Ground-state positivity for a multi-spin Ising model in a transverse field on a star with three arms

Each site has a spin ½ with Pauli matrices X, Y, Z, and a string is a product of these. Without a trial state, bound ⟨O⟩ from below in every ground state, for
  (a) H = 4Z₁Z₃Z₄ + 4Z₁Z₂Z₃ + 4Z₁Z₂Z₄ − 3X₁ − 3X₂ − 3X₃ − 3X₄
    O = X₄
  (b) H = 2Z₁Z₃Z₄ + 2Z₁Z₂Z₃ + 2Z₁Z₂Z₄ − 5X₁ − X₂ − X₃ − X₄
    O = X₁
  (c) H = 3Z₁Z₃Z₄ + Z₁Z₂Z₃ + 3Z₁Z₂Z₄ − 5X₁ − 4X₂ − 4X₃ − 5X₄
    O = −Z₁Z₃Z₄

Lower bounds are rounded down. Percentages come from the rounded numbers as printed.

(a) No operator A can lower a ground state's energy E₀, so ⟨A†[H, A]⟩ = ⟨A†(H − E₀)A⟩ ≥ 0. Write Re for the Hermitian part. Squares have nonnegative means in any state. Take
  A₁ = 3Z₄ − iY₄
    [H, A₁] = −8Z₁Z₃X₄ − 8Z₁Z₂X₄ + 18iY₄ − 6Z₄
    Re(A₁†[H, A₁]) = −36 − 8Z₁Z₃Z₄ − 8Z₁Z₂Z₄ + 60X₄
  A₂ = 2Y₄ + iZ₄ + iZ₁Z₃X₄ + iZ₁Z₂X₄
    A₂†A₂ = 7 − 4X₄ + 4Z₁Z₃Z₄ + 4Z₁Z₂Z₄ + 2Z₂Z₃
Let W = 3Re(A₁†[H, A₁]) + 5A₂†A₂, and compare it with O term by term:
operator | coefficient in W | in 160·O
X₄ | 3·60 + 5·(−4) = 160 | 160
Z₁Z₃Z₄ | 3·(−8) + 5·4 = −4 | 0
Z₁Z₂Z₄ | 3·(−8) + 5·4 = −4 | 0
Z₂Z₃ | 5·2 = 10 | 0
1 | 3·(−36) + 5·7 = −73 | 0
So 160·O = W + 73 + 4Z₁Z₃Z₄ + 4Z₁Z₂Z₄ − 10Z₂Z₃. As ⟨W⟩ ≥ 0 and no string's mean exceeds 1 in size, ⟨O⟩ ≥ (73 − 4 − 4 − 10)/160 = 11/32 ≥ 0.3437.

Numerically (uncertified) the mean is 0.669, of which the bound proves 51%.

(b) Take
  A₁ = 3Y₁ + 5iZ₁
    [H, A₁] = −12iX₁Z₃Z₄ − 12iX₁Z₂Z₃ − 12iX₁Z₂Z₄ − 30iZ₁ − 50Y₁
    Re(A₁†[H, A₁]) = −300 − 36Z₁Z₃Z₄ − 36Z₁Z₂Z₃ − 36Z₁Z₂Z₄ + 340X₁
  A₂ = 2Z₁ − iY₁
    [H, A₂] = −4X₁Z₃Z₄ − 4X₁Z₂Z₃ − 4X₁Z₂Z₄ + 20iY₁ − 10Z₁
    Re(A₂†[H, A₂]) = −40 − 4Z₁Z₃Z₄ − 4Z₁Z₂Z₃ − 4Z₁Z₂Z₄ + 50X₁
Let W = 2Re(A₁†[H, A₁]) + Re(A₂†[H, A₂]):
operator | in W | in 730·O
X₁ | 2·340 + 50 = 730 | 730
Z₁Z₃Z₄ | 2·(−36) − 4 = −76 | 0
Z₁Z₂Z₃ | 2·(−36) − 4 = −76 | 0
Z₁Z₂Z₄ | 2·(−36) − 4 = −76 | 0
1 | 2·(−300) − 40 = −640 | 0
So 730·O = W + 640 + 76Z₁Z₃Z₄ + 76Z₁Z₂Z₃ + 76Z₁Z₂Z₄. Thus ⟨O⟩ ≥ (640 − 76 − 76 − 76)/730 = 206/365 ≥ 0.5643.

Numerically the mean is 0.822, of which the bound proves 69%.

(c) A commutator with H has mean 0 in any eigenstate. Take
  A₁ = 4Y₃ + iZ₁X₃Z₄ + 4iZ₃
    [H, A₁] = −24iZ₁X₃Z₄ − 38Y₃ − 8iZ₁Z₂X₃ − 2Z₂Y₃Z₄ − 10Y₁X₃Z₄ − 32iZ₃ − 10Z₁X₃Y₄
    Re(A₁†[H, A₁]) = −304 − 134Z₁Z₃Z₄ − 34Z₁Z₂Z₃ − 16Z₂Z₄ + 10X₁ + 280X₃ + 10X₄ + 8Z₂X₃Z₄ − 40Y₁Y₃Z₄ − 40Z₁Y₃Y₄
  A₂ = X₁Y₄ + iZ₄
    [H, A₂] = 2iY₁Z₂Z₃Y₄ − 10Y₄ − 10iX₁Z₄
    Re(A₂†[H, A₂]) = −20X₁ + 20X₄ − 2Z₁Z₂Z₃
  A₃ = 5 − 5X₄ + 2Z₂Z₄
    A₃² = 54 − 50X₄ + 20Z₂Z₄
  A₄ = 7X₁ − 2iY₁Z₃Z₄ − iY₁Z₂Z₃ − 7X₁X₃
    A₄†A₄ = 103 + 28Z₁Z₃Z₄ + 14Z₁Z₂Z₃ − 98X₃ + 4Z₂Z₄
  i[H, Z₁Y₃Z₄]/2 = 3X₃ + Z₂X₃Z₄ − 5Y₁Y₃Z₄ + 4Z₁Z₃Z₄ − 5Z₁Y₃Y₄, whose mean is 0
Let W = 10Re(A₁†[H, A₁]) + 5Re(A₂†[H, A₂]) + 3A₃² + 25A₄†A₄ − 80(i[H, Z₁Y₃Z₄]/2):
operator | in W | in 960·O
Z₁Z₃Z₄ | 10·(−134) + 25·28 − 80·4 = −960 | −960
Z₁Z₂Z₃ | 10·(−34) + 5·(−2) + 25·14 = 0 | 0
Z₂Z₄ | 10·(−16) + 3·20 + 25·4 = 0 | 0
X₁ | 10·10 + 5·(−20) = 0 | 0
X₃ | 10·280 + 25·(−98) − 80·3 = 110 | 0
X₄ | 10·10 + 5·20 + 3·(−50) = 50 | 0
Z₂X₃Z₄ | 10·8 − 80 = 0 | 0
Y₁Y₃Z₄ | 10·(−40) − 80·(−5) = 0 | 0
Z₁Y₃Y₄ | 10·(−40) − 80·(−5) = 0 | 0
1 | 10·(−304) + 3·54 + 25·103 = −303 | 0
So 960·O = W + 303 − 110X₃ − 50X₄. Thus ⟨O⟩ ≥ (303 − 110 − 50)/960 = 143/960 ≥ 0.1489.

Numerically the mean is 0.223, of which the bound proves 67%.